The dipole moment μ_z of GaI from density matrices under an energy cap

GaI has a bond of 2.62 Å, with z pointing from Ga to I. Ĥ is the Coulomb Hamiltonian of 10 electrons (46 more are frozen) in 8 orbitals: 10σ² 11σ² 6π⁴ 12σ² of Hartree–Fock (RHF) in def2-TZVP (whose core potential replaces a further 28 electrons, not counted in the labels), and the span of their 3 most occupied MP2 natural virtuals. Its rounded integrals define a finite-basis problem, not the continuum one. Energies are in mEh, with totals counted from E(RHF) = −2219.981 Eh. The Fock levels are 10σ −863, 11σ −494, 6π −361, 12σ −329, 7π 211 and 13σ 266. Percentages are uncertified weights of vectors in excitations i → a of the RHF determinant (only the largest are listed).

ψ is the lowest of 328 ¹A₁ states (in C₂v), and A is the dipole moment μ_z, Σqz over all charges q, about the centre of nuclear charge (in D). Operators are projected on these states. Enclose ⟨A⟩ in ψ by semidefinite programs over the 352 elements of the one- and two-electron density matrices, given the electron number N, the spin S and an upper bound U on the energy. Bounds are rounded outwards. Widths are taken from the printed bounds; other table entries, intermediate steps and diagnostics use unrounded values.

The one-electron matrix of A has the rounded eigenvalues −8.51, −5.54 (×2), −2.89, 2.69 (×2), 2.91, 10.8, and the frozen electrons add 8.61. Filling the unrounded ones from either end with 5 pairs gives A₋ = −31 ≤ A ≤ A₊ = 41.1. Shell by shell, RHF gives 8.610 (frozen electrons) − 2×3.875 (10σ) + 2×2.434 (11σ) − 4×4.007 (6π) + 2×3.686 (12σ) ≈ −2.93. Every state has ⟨O†O⟩ ≥ 0 for O ~ aa (D), a†a† (Q) and a†a (G), and ⟨O†O + OO†⟩ ≥ 0 for aaa (T1) and a†aa (T2). For O ~ a†a that keep its spin and spatial symmetry, the eigenstate ψ also obeys 8 Brillouin equations ⟨[Ĥ, O]⟩ = 0 (B) and, being the lowest, stability, ⟨[O†, [Ĥ, O]]⟩ ≥ 0 (St). So ⟨A⟩ lies between the extremes of A over all density matrices that pass these tests and have ⟨Ĥ⟩ ≤ U; no gap is needed. With U = −36.92, from full CI, verified dual solutions give these intervals, whose widths are in units of 0.413, the distance from RHF's −2.928 to the uncertified true −2.515:
conditions | largest block | seconds | energy ≥ | ⟨A⟩ | width
D and occupations ≤ 2 | 16 | 0.14 | −2764 | [−31.0, 30.1] | 150
DQ | 16 | 0.18 | −174 | [−9.7, 8.8] | 45
DQG | 24 | 0.37 | −41.1 | [−4.1, −0.9] | 7.7
DQG + B | 24 | 0.33 | −41.1 | [−2.88, −2.15] | 1.8
DQG + T1 + T2 | 160 | 7.6 | −37.03 | [−2.77, −2.25] | 1.3
DQG + T1 + T2 + B | 160 | 7.4 | −37.03 | [−2.57, −2.45] | 0.29

B removes 77% of the DQG width. It cannot raise the energy bound, since the relaxed set is closed under orbital rotations. T1 and T2 take the distance from that bound to U from 4.18 to 0.11, for which a square-root law predicts a width of 3.2×√(0.11/4.18) ≈ 0.52; it is 0.52. Keeping occupations between 0 and 2, DQG + B gives [−2.92, −2.10] without D, [−3.3, −1.6] without Q and [−4.4, 5.1] without G.

On states of this N and S, with the squares O†O sorted by O's spin, the DQG certificates read, with rounded multipliers, A + 4.1 ⪰ 0.193(U − Ĥ) + squares, whose mean in ψ includes 49% from singlet G, 25% from triplet G and 12% from singlet Q; and −0.9 − A ⪰ 0.189(U − Ĥ) + squares, whose mean in ψ includes 56% from singlet G, 16% from singlet Q and 16% from triplet G. DQG's extreme one-electron density matrices (uncertified) differ most in:
element | of A | at the minimum | in ψ | at the maximum
12σ–13σ | 5.33 | −0.102 | −0.006 | 0.084
6π–7π | 3.21 | −0.021 | 0.017 | 0.060
11σ–13σ | 1.12 | 0.015 | 0.006 | 0.006
11σ–12σ | 6.6 | 0.006 | 0.012 | 0.012
The minimum has |⟨[Ĥ, O]⟩| = 110 for the rotation of 12σ into 13σ, and a violated doublet T2 condition, led by a†(11σ) a(12σ) a(13σ). The maximum has |⟨[Ĥ, O]⟩| = 110 for the rotation of 12σ into 13σ, and a violated doublet T2 condition, led by a†(6π) a(6π) a(7π).

Looser caps give these intervals, beside the extremes over genuine states under the same cap:
cap U | all ¹A₁ states (uncertified) | DQG | DQG + B | DQG + B + St
none | – | [−31.0, 41.1] | [−18.3, 36.9] | [−13.3, 16.2]
0 (RHF) | [−7.3, 2.1] | [−7.6, 2.4] | [−4.0, −1.2] | [−4.0, −1.2]
−35.3 (CISD) | [−3.5, −1.5] | [−4.4, −0.6] | [−2.95, −2.09] | [−2.95, −2.09]
−36.92 (full CI) | [−2.57, −2.46] | [−4.1, −0.9] | [−2.88, −2.15] | [−2.88, −2.15]

Under the RHF and CISD caps, DQG + B gives a narrower interval than perfect knowledge of which density matrices belong to states would. With no cap, B and St leave 41% of DQG's interval, and B alone 77%. The RHF value, −2.928, is first excluded by DQG + B, and DQG + T1 + T2 + B proves that correlation in this space raises ⟨A⟩ by 0.35 to 0.48 D. ⟨A⟩ is negative, as DQG is the first to prove, so that the I end is the negative one.